Bounds on the spin states of a linear bridge between formally t₂g² and t₂g⁵ ions

The cluster has eight orbitals and 11 electrons, with model parameters in eV:
- ion A: orbitals xz, yz and xy at ε = −1.2, with xz raised by 0.3; U = 4, J = 0.8
- ligand L: orbitals x and y at ε = 0; no interaction
- ion B: orbitals xz, yz and xy at ε = −9, with xz raised by 0.3; U = 4, J = 0.8
Each atom has Σ εᵢnᵢ + U Σ nᵢ↑nᵢ↓, plus Kanamori's (U − 5J/2)nᵢnⱼ − 2J Sᵢ·Sⱼ + J(c†ᵢ↑c†ᵢ↓cⱼ↓cⱼ↑ + h.c.) for each pair of its orbitals. The hopping −t Σσ (c†ᵢσ cⱼσ + h.c.) has t = 0.4 for A(xz)–L(x), A(yz)–L(y), B(xz)–L(x) and B(yz)–L(y).

E(S) is this finite model's lowest energy with total spin S, measured from −21.5 eV, the rounded minimum without hopping. Which spin is lowest, and how much of the Hilbert space does a proof need?

Bounds are rounded outwards (lower ones down, upper ones up, after a tiny safety margin that can shift even round values). Unless stated otherwise, differences and percentages come from the printed numbers, and those marked ≤ are rounded up.

Write n(s) for an atom with n electrons and spin s. The atomic multiplets used below are
- A: 2(1) at −0.8; 2(0) at 0.8; 3(3/2) at 1.5; 3(1/2) at 3.846, 3.9 and 5.554; 4(1) at 9.1 and 9.4
- L: 0 for any filling
- B: 4(0) at −20.630 and −17.970; 5(1/2) at −20.7 and −20.4; 6(0) at −17.4

Sort the states of spin S into classes by the multiplet on each atom. If a state's parts have lengths xₖ, then ⟨H⟩ ≥ Σ fₖxₖ² − 2Σ τₖₗxₖxₗ, where fₖ is class k's atomic energy and τₖₗ, for l < k, is the norm of the hopping between two classes. So this comparison matrix's lowest eigenvalue bounds E(S) from below. H also conserves the parity of the electron count in each of {A(xz), L(x), B(xz)}, {A(yz), L(y), B(yz)}, A(xy) and B(xy), so each parity sector can have its own matrix, and E(S) is at least the least of their bounds. Numerically a lowest state lies in (odd, odd, odd, even) for S = 1/2 and 3/2. There the matrix has 88 classes for S = 1/2 and 57 classes for S = 3/2, of which the table lists the main ones.

class | A L B | f | τ to earlier rows, S = 1/2 | τ to earlier rows, S = 3/2 | x² at the bound, S = 3/2 | true weight
1 | 2(1) 4(0) 5(1/2) | 0 | – | – | 0.932 | 0.940
2 | 2(0) 4(0) 5(1/2) | 1.6 | – | no such state | – | –
3 | 3(3/2) 3(1/2) 5(1/2) | 2.3 | 0.462 to 1 | 0.462 to 1 | 0.040 | 0.036
4 | 3(3/2) 4(0) 4(0) | 2.37 | no such state | 0.494 to 3 | 0.002 | 0.0006
5 | 3(3/2) 3(1/2) 5(1/2) | 2.6 | – | 0.195 to 4 | 0.0002 | <10⁻⁵
6 | 2(1) 3(1/2) 6(0) | 3.3 | 0.400 to 1 | 0.400 to 1 | 0.013 | 0.013
7 | 3(1/2) 3(1/2) 5(1/2) | 4.646 | 0.329 to 1, 0.329 to 2 | 0.329 to 1 | 0.005 | 0.005
8 | 3(1/2) 3(1/2) 5(1/2) | 4.7 | 0.327 to 1, 0.566 to 2 | 0.327 to 1 | 0.005 | 0.004
9 | 3(3/2) 4(0) 4(0) | 5.03 | no such state | 0.275 to 3, 0.349 to 5 | 0.0001 | 0.00004
10 | 3(3/2) 2(0) 6(0) | 5.6 | no such state | 0.566 to 3, 0.566 to 5, 0.400 to 6 | 0.0009 | 0.0004
11 | 3(1/2) 3(1/2) 5(1/2) | 6.354 | 0.228 to 1, 0.228 to 2 | 0.228 to 1 | 0.001 | 0.001
12 | 3(1/2) 2(0) 6(0) | 8 | 0.400 to 6, 0.566 to 8 | no such state | – | –
13 | 4(1) 2(1) 5(1/2) | 9.9 | 0.231 to 3, 0.403 to 7, 0.400 to 8, 0.279 to 11 | 0.400 to 3, 0.329 to 7, 0.327 to 8, 0.228 to 11 | 0.0002 | 0.00007
14 | 4(1) 2(0) 5(1/2) | 10.2 | 0.462 to 3, 0.228 to 7, 0.327 to 8, 0.329 to 11 | 0.462 to 3, 0.228 to 7, 0.327 to 8, 0.329 to 11 | 0.0002 | 0.0001
the rest | … | … | … | … | 0.0005 | 0.0002

With their entries unrounded, the whole matrices' lowest eigenvalues are at least −0.1944 and −0.1982. Next, keep all states below a cut in f. Alone they give an upper bound. Keeping their coupling to the rest, whose own block is replaced by floors from its comparison matrix, gives a lower bound. For S = 3/2 the cuts keep 11, 29, 94, 177 and 330 of 504 states. The last row is a verified diagonalization, and the others took 8.3 s in all.

method | E(1/2) | E(3/2)
classes by charge alone | ≥ −0.3458 | ≥ −0.2718
classes by multiplet | ≥ −0.2949 | ≥ −0.3014
classes by multiplet and parity | ≥ −0.1944 | ≥ −0.1982
cut at 1 eV | [−0.195, 0.001] | [−0.199, 0.001]
cut at 3 eV | [−0.195, −0.089] | [−0.199, −0.090]
cut at 6 eV | [−0.1913, −0.1767] | [−0.1926, −0.1802]
cut at 10 eV | [−0.1883, −0.1869] | [−0.1913, −0.1897]
cut at 16 eV | [−0.1883, −0.1882] | [−0.1911, −0.1910]
all states | [−0.18824, −0.18823] | [−0.19108, −0.19107]

For S = 3/2 the multiplet bound in the sector shown misses the last row's upper end by 0.00713 eV, or 3.7% of |E(3/2)|, which measures the gain from hopping. Making the true state's couplings between classes all negative accounts for 4% of the unrounded slack; that part is interference around loops of classes. Finer classes needn't help: for S = 3/2, splitting the charge classes by multiplet lowers the bound. The ground state is a quartet, as the same diagonalization puts the spins not shown at or above 0.669 eV, and the doublet is 2.83 to 2.85 meV higher. Given its upper bound, the rows down to the cut at 10 eV already exclude the other spin shown.

With every hopping scaled, the bound by multiplet and parity and a Lanczos vector give these brackets.

factor | E(1/2) | E(3/2) | width/|E(3/2)|
0.25 | [−0.01221, −0.01217] | [−0.01223, −0.01219] | ≤0.33%
0.5 | [−0.04875, −0.04836] | [−0.04902, −0.04855] | 0.97%
1.5 | [−0.439, −0.407] | [−0.454, −0.419] | 8.4%
2 | [−0.820, −0.692] | [−0.847, −0.724] | 17%